Ising model on the two-layer bcc(110) film, with J₁, J₁′, J₂′, J₃ and J₃′

The infinite two-layer bcc(110) film consists of the integer points (x, y, z) with z = 0 or 1 and x + y + z even, with metric R² = x² + 2y² + 2z². Each site has a spin σ = ±1, and H = Σ J σᵢσⱼ, counting each pair once, with couplings labelled by symmetry class.

class | R² | example | pairs per site
1 | 3 | (0,0,0) to (1,1,0), Δz = 0 | 2
1′ | 3 | (0,0,0) to (1,0,1), Δz = ±1 | 1
2′ | 4 | (0,0,0) to (2,0,0), Δz = 0 | 1
3 | 8 | (0,0,0) to (2,1,1), Δz = ±1 | 2
3′ | 8 | (0,0,0) to (0,2,0), Δz = 0 | 1

Bound the ground-state energy per site, E₀, for (J₁, J₁′, J₂′, J₃, J₃′) = (10, −5, 6, −2, 3), (3, 2, 2, 1, 2), (4, −1, 2, −3, 1) and (3, 1, 2, 1, −1).

With spatial averages C = ⟨σᵢσⱼ⟩, the energy per site is E = 2J₁C₁ + J₁′C₁′ + J₂′C₂′ + 2J₃C₃ + J₃′C₃′. An inequality that holds in every state of a small cluster can be averaged over all the cluster's symmetry images. That makes it a linear constraint on these moments in any configuration, periodic or not. Below, a, b, c, … are the values on a cluster's sites, in order, and brackets give the classes of their pairs. Each step adds a constraint that the last optimum violates, and minimizes E again. The steps were picked from a wider search, with the final certificate known.

For (10, −5, 6, −2, 3), E = 20C₁ − 5C₁′ + 6C₂′ − 4C₃ + 3C₃′. Term by term, E ≥ −38 at the moments (C₁, C₁′, C₂′, C₃, C₃′) = (−1, 1, −1, 1, −1).
On the triangle a (0,0,0), b (2,0,0), c (1,1,0) [ac, bc in class 1; ab in 2′], ⟨(a+b+c)²⟩ = 3 + 4C₁ + 2C₂′ ≥ 1, as the sum is odd, so L₁ = 1 + 2C₁ + C₂′ ≥ 0. It was −2 at the last optimum; now linear programming gives E ≥ −26 at (−1, 1, 1, 1, −1).
On the triangle a (0,0,0), b (1,1,0), c (−1,0,1) [ab in 1; ac in 1′; bc in 3], (a+b−c)² ≥ 1 gives L₂ = 1 + C₁ − C₁′ − C₃ ≥ 0. It was −2; now E ≥ −18 at (−1, 1, 1, −1, −1).
On (0,0,0), (1,1,0), (0,2,0) [ab, bc in 1; ac in 3′], (a+b+c)² ≥ 1 gives L₃ = 1 + 2C₁ + C₃′ ≥ 0. It was −2; now E ≥ −14 at (0, 1, −1, 0, −1).
On (0,0,0), (2,0,0), (1,0,1) [ac, bc in 1′; ab in 2′], (a+b−c)² ≥ 1 gives L₄ = 1 − 2C₁′ + C₂′ ≥ 0. It was −2; now E ≥ −13 at (0, 0, −1, 1, −1).
On (0,0,0), (0,2,0), (2,1,1) [ac, bc in 3; ab in 3′], (a+b−c)² ≥ 1 gives L₅ = 1 − 2C₃ + C₃′ ≥ 0. It was −2; now E ≥ −38/3 at (−1/3, 1/3, −1/3, 1/3, −1/3).
The certificate is E + 38/3 = (16/3)L₁ + (11/3)L₂ + (17/6)L₃ + (2/3)L₄ + (1/6)L₅, in which no term is negative. From above, a search of periodic cells suggests σ = −1 only where x + 2y ≡ 0, 1, 2 mod 6 (12-site cell). Per cell 16 of 24, 4 of 12, 8 of 12, 8 of 24 and 8 of 12 pairs are antiparallel, which matches the optimum, so E₀ = −38/3.
Relative to the ordering energy (a uniformly random configuration’s energy minus this one’s), 38/3, the gap went 200%, 105%, 42%, 11%, 2.6%, 0, and dropping one constraint reopens it to 82% (L₁), 58% (L₂), 42% (L₃), 11% (L₄) or 2.6% (L₅). For general couplings the multipliers are (J₁ + J₁′ + 2J₂′ − J₃ − J₃′)/3 on L₁, (2J₁ − J₁′ − 2J₂′ − 2J₃ − 2J₃′)/3 on L₂, (2J₁ − J₁′ − 2J₂′ + 4J₃ + 4J₃′)/6 on L₃, (J₂′ + J₃ + J₃′ − J₁ − J₁′)/3 on L₄ and (J₁′ + 2J₂′ + 2J₃′ − 2J₁ − 4J₃)/6 on L₅. Varying J₃′ alone, the proof holds for 5/2 ≤ J₃′ ≤ 17/2. Below 5/2 the structure is beaten by σ = −1 only where y ≡ 0 mod 2 (4-site cell), with moments (−1, 1, 1, −1, 1). Above 17/2 it is beaten by σ = −1 only where x − y ≡ 0, 3 mod 4 (4-site cell), with moments (0, 0, −1, 0, −1).

For (3, 2, 2, 1, 2), E = 6C₁ + 2C₁′ + 2C₂′ + 2C₃ + 2C₃′. With L₁ to L₅, E ≥ −8 at (0, −1, −1, −1, −1).
On the sites of L₂, (a+b+c)² ≥ 1 gives L₆ = 1 + C₁ + C₁′ + C₃ ≥ 0. It was −1; now E ≥ −6 at (0, −1, −1, 0, −1).
On the sites of L₄, (a+b+c)² ≥ 1 gives L₇ = 1 + 2C₁′ + C₂′ ≥ 0. It was −2, but (0, 0, −1, −1, −1) still reaches −6.
On the sites of L₅, (a+b+c)² ≥ 1 gives L₈ = 1 + 2C₃ + C₃′ ≥ 0. It was −2; now E ≥ −14/3 at (−1/3, −1/3, −1/3, −1/3, −1/3).
The certificate is E + 14/3 = (4/3)L₁ + (4/3)L₃ + (2/3)L₆ + (2/3)L₇ + (2/3)L₈. Take σ = −1 only where 2x + y ≡ 0, 1, 2 mod 6 (12-site cell). Per cell 16 of 24, 8 of 12, 8 of 12, 16 of 24 and 8 of 12 pairs are antiparallel, which matches the optimum, so E₀ = −14/3.
Relative to the ordering energy, 14/3, the gap went 71%, 29%, 29%, 0, and dropping one constraint reopens it to 29% (L₁), 29% (L₃), 29% (L₆), 29% (L₇) or 29% (L₈). The simpler choice of σ = −1 only where x − y ≡ 0, 3 mod 4 (4-site cell) has moments (0, 0, −1, 0, −1), so the certificate's nonzero term is L₆ = 1, and it lies (2/3)·1 = 2/3 above the lower bound.

For (4, −1, 2, −3, 1), E = 8C₁ − C₁′ + 2C₂′ − 6C₃ + C₃′. With L₁ to L₈, E ≥ −10 at (−1, −1, 1, 1, 1).
The certificate is E + 10 = 2L₁ + L₂ + L₃ + (1 + C₁) + 5(1 − C₃). Take σ = −1 only where x ≡ 0 mod 2 (4-site cell). Per cell 8 of 8, 4 of 4, 0 of 4, 0 of 8 and 0 of 4 pairs are antiparallel, which matches the optimum, so E₀ = −10.
Relative to the ordering energy, 10, dropping one constraint reopens the gap to 20% (L₂). Dropping just L₁ or L₃ costs nothing. As C₂′ = 1 + L₁ − 2(1 + C₁), and C₂′ ≤ 1 always, any configuration within ε of E₀ has 1 − 2ε ≤ C₂′ ≤ 1.

For (3, 1, 2, 1, −1), E = 6C₁ + C₁′ + 2C₂′ + 2C₃ − C₃′. With L₁ to L₈, E ≥ −6 at (−1, 1, 1, −1, 1).
The certificate is E + 6 = 2L₁ + L₆ + (1 + C₁) + (1 + C₃) + (1 − C₃′). Take σ = −1 only where y ≡ 0 mod 2 (4-site cell). Per cell 8 of 8, 0 of 4, 0 of 4, 8 of 8 and 0 of 4 pairs are antiparallel, which matches the optimum, so E₀ = −6.
Relative to the ordering energy, 6, dropping one constraint reopens the gap to 50% (L₁) or 33% (L₆). For general couplings the multipliers are J₂′ on L₁, J₁′ on L₆, 2J₁ − J₁′ − 2J₂′ on (1 + C₁), 2J₃ − J₁′ on (1 + C₃) and −J₃′ on (1 − C₃′). Varying J₃ alone, the proof holds for J₃ ≥ 1/2. Below 1/2 the structure is beaten by σ = −1 only where x ≡ 0 mod 2 (4-site cell), with moments (−1, −1, 1, 1, 1).

The searches whose results were kept took 0.4 s.